Choosing moments to bound the energy of the trivinylmethyl cation in the extended Hubbard model

The neutral parent is C₇H₉, with the SMILES [CH2]C=C(C=C)C=C. Its seven carbons, numbered in that order, have one π orbital each, and the six bonds are 1–2–3–4–5, 6–7 and 3–6. The Hamiltonian is H = −t Σ hᵢⱼ + U Σ nᵢ↑nᵢ↓ + V Σ (nᵢ − 1)(nⱼ − 1), where hᵢⱼ = Σσ (c†ᵢσ cⱼσ + h.c.) hops along a bond. Here t = 1, U = 8 and V = 1 on the bonds, so energies are in units of t.

E₀ is the lowest energy of this finite lattice model with six π electrons. Which of nine families of constraints raise a lower bound on it most cheaply?

Bounds are rounded outwards (lower ones down, upper ones up). Unless stated otherwise, gaps and percentages come from the printed numbers.

The Hückel levels are ±2, ±1 (twice) and 0, so six free electrons close a shell below a gap of 1.000, at a total of −8.00. With the interaction, the best determinant found, which breaks spin symmetry with |n↑ − n↓| up to 0.95, gives E₀ ≤ −2.7347, and a Lanczos vector of spin 0 over 1225 determinants gives E₀ ≤ −3.8192. Their difference, 1.0845, serves as the correlation energy.

A ground state makes the matrix ⟨A†B⟩ positive semidefinite for A, B in any list of operators, and has ⟨A†(Σnᵢ − 6)⟩ = 0, so the least ⟨H⟩ under these conditions is a lower bound. The first list has 1, cᵢσ, nᵢ, nᵢ↑nᵢ↓, cᵢ↑cᵢ↓, the spins Sᵢ and their adjoints. Averaging over spin rotations and the six permutations of the atoms that preserve H leaves 46 unknown moments, and the bound is −8.4868. No state has the optimal moments found. They make atom 1 empty, single and double with probabilities p₀ = 0.076, p₁ = 0.924 and p₂ = 0.000, for which Cauchy–Schwarz limits |⟨h₁₂⟩| to √(8p₁)(√p₀ + √p₂) = 0.75, yet they have 1.64.

At atom 3 the equations of motion are
  [c₃↑, H] = −c₂↑ − c₄↑ − c₆↑ + 8n₃↓c₃↑ + φc₃↑,
  [n₃↓c₃↑, H] = 8n₃↓c₃↑ + φn₃↓c₃↑ − (n₃↓c₂↑ − S⁻₃c₂↓ + c†₂↓c₃↑c₃↓) − (n₃↓c₄↑ − S⁻₃c₄↓ + c†₄↓c₃↑c₃↓) − (n₃↓c₆↑ − S⁻₃c₆↓ + c†₆↓c₃↑c₃↓),
where φ = (n₂ − 1) + (n₄ − 1) + (n₆ − 1) is the potential of the other atoms.
They suggest some of these nine candidates, each taken together with adjoints, spin-rotated images and i ↔ j:
- Hubbard operators: nᵢ↓cᵢ↑ on the 7 atoms
- bond hops: c†ᵢσ cⱼσ′ on the 6 bonds
- spin-dressed electrons: Sᶻᵢcⱼ↑ + S⁻ᵢcⱼ↓ on the 6 bonds
- pair-dressed holes: c†ⱼ↓cᵢ↑cᵢ↓ on the 6 bonds
- electron triples: cᵢ↑cᵢ↓cⱼ↑ on the 6 bonds
- distant spin dressings: Sᶻᵢcₖ↑ + S⁻ᵢcₖ↓ on the 6 pairs i, k two bonds apart
- distant hops: c†ᵢσ cₖσ′ on the 6 pairs i, k two bonds apart
- three-site operators: the spin-½ parts of c†cc, one factor per atom, on the 6 connected triples
- stationarity conditions: ⟨[H, A†B]⟩ = 0, true of any eigenstate, for A and B of the form cᵢ↑ or nᵢ↓cᵢ↑

Each round tries every candidate left. The table gives the share of the remaining gap that it closes, and in brackets the moments that it adds. Of those that close at least 2% and a third of the round's largest share, the best per added moment is kept. A row ends when its family is kept. We stop after six rounds. Figures for sets whose bounds aren't printed use unrounded values.

candidate | round 1 | round 2 | round 3 | round 4 | round 5 | round 6
Hubbard operators | 67% (16)
bond hops | 76% (36) | 40% (32) | 23% (30) | 17% (25)
spin-dressed electrons | 0% (31) | 39% (37) | 41% (35)
pair-dressed holes | 50% (28) | 6% (36) | 24% (27) | 23% (39) | 17% (37)
electron triples | <0.1% (23) | 61% (19)
distant spin dressings | 0% (28) | 15% (33) | 11% (33) | 11% (47) | 10% (42) | 11% (51)
distant hops | 3% (34) | 0.2% (31) | 1% (27) | 2% (23) | 11% (32) | 12% (30)
three-site operators | 0% (104) | 4% (133) | 17% (123) | 32% (163) | 32% (145) | 40% (165)
stationarity conditions | 0% (18) | 0% (18) | 0% (18) | 0% (18) | 1% (16) | 1% (16)

round | added | moments | largest block | seconds for the kept set | E₀ ≥ | gap/correlation energy
1 | Hubbard operators | 62 | 10 | 0.02 | −5.3511 | 141%
2 | electron triples | 81 | 10 | 0.03 | −4.4227 | 56%
3 | spin-dressed electrons | 116 | 18 | 0.04 | −4.1778 | 33%
4 | bond hops | 141 | 18 | 0.06 | −4.1166 | 27%
5 | pair-dressed holes | 178 | 26 | 0.08 | −4.0675 | 23%
6 | three-site operators | 343 | 47 | 0.3 | −3.9683 | 14%

The electron triples work together with the Hubbard operators: they raise the bound by under 0.001 in round 1, but by 0.9284 in round 2. Once the Hubbard operators are in, the gain from bond hops falls from 3.564 to 0.617. Leaving one family out of the final set multiplies its gap by 1.69 (Hubbard operators), 2.2 (electron triples), 1.94 (spin-dressed electrons), 1.16 (bond hops), 1.36 (pair-dressed holes) and 1.67 (three-site operators).

Here are some uncertified moments of the optima found, beside the symmetry-averaged trial state's. Spin correlations are left out where the energy needn't fix them yet.

moment | round 1 | round 2 | round 6 | trial state
⟨n₁⟩ | 0.901 | 0.896 | 0.901 | 0.904
⟨n₂⟩ | 0.828 | 0.832 | 0.858 | 0.867
⟨n₃⟩ | 0.814 | 0.815 | 0.723 | 0.689
⟨n₁↑n₁↓⟩ | 0.017 | 0.021 | 0.021 | 0.021
⟨n₂↑n₂↓⟩ | 0.036 | 0.044 | 0.041 | 0.042
⟨n₃↑n₃↓⟩ | 0.027 | 0.064 | 0.040 | 0.034
⟨h₁₂⟩ | 1.120 | 1.101 | 0.977 | 1.003
⟨h₂₃⟩ | 0.850 | 0.892 | 0.824 | 0.772
⟨S₁·S₂⟩ | – | – | −0.468 | −0.508
⟨S₂·S₃⟩ | – | – | −0.149 | −0.120

With the multipliers checked in interval arithmetic, the families kept give −3.9683 ≤ E₀ ≤ −3.8192. For other values of V, here is the bracket with the first list and Hubbard operators, and the share of it that one more family closes.

V | 0 | 2 | 4 | 8
E₀ ≤ | −3.588 | −4.155 | −5.850 | −24.990
E₀ ≥ | −4.485 | −6.423 | −10.023 | −26.040
bond hops | 9% | 53% | 72% | 97%
spin-dressed electrons | 72% | 24% | 13% | 20%
pair-dressed holes | 11% | 4% | 3% | 26%
electron triples | 0% | 41% | 23% | 35%
distant spin dressings | 30% | 8% | 4% | 0.4%
distant hops | 0% | 1% | 5% | 8%
three-site operators | 7% | 2% | 1% | 22%
stationarity conditions | 2% | 0% | 0% | 0%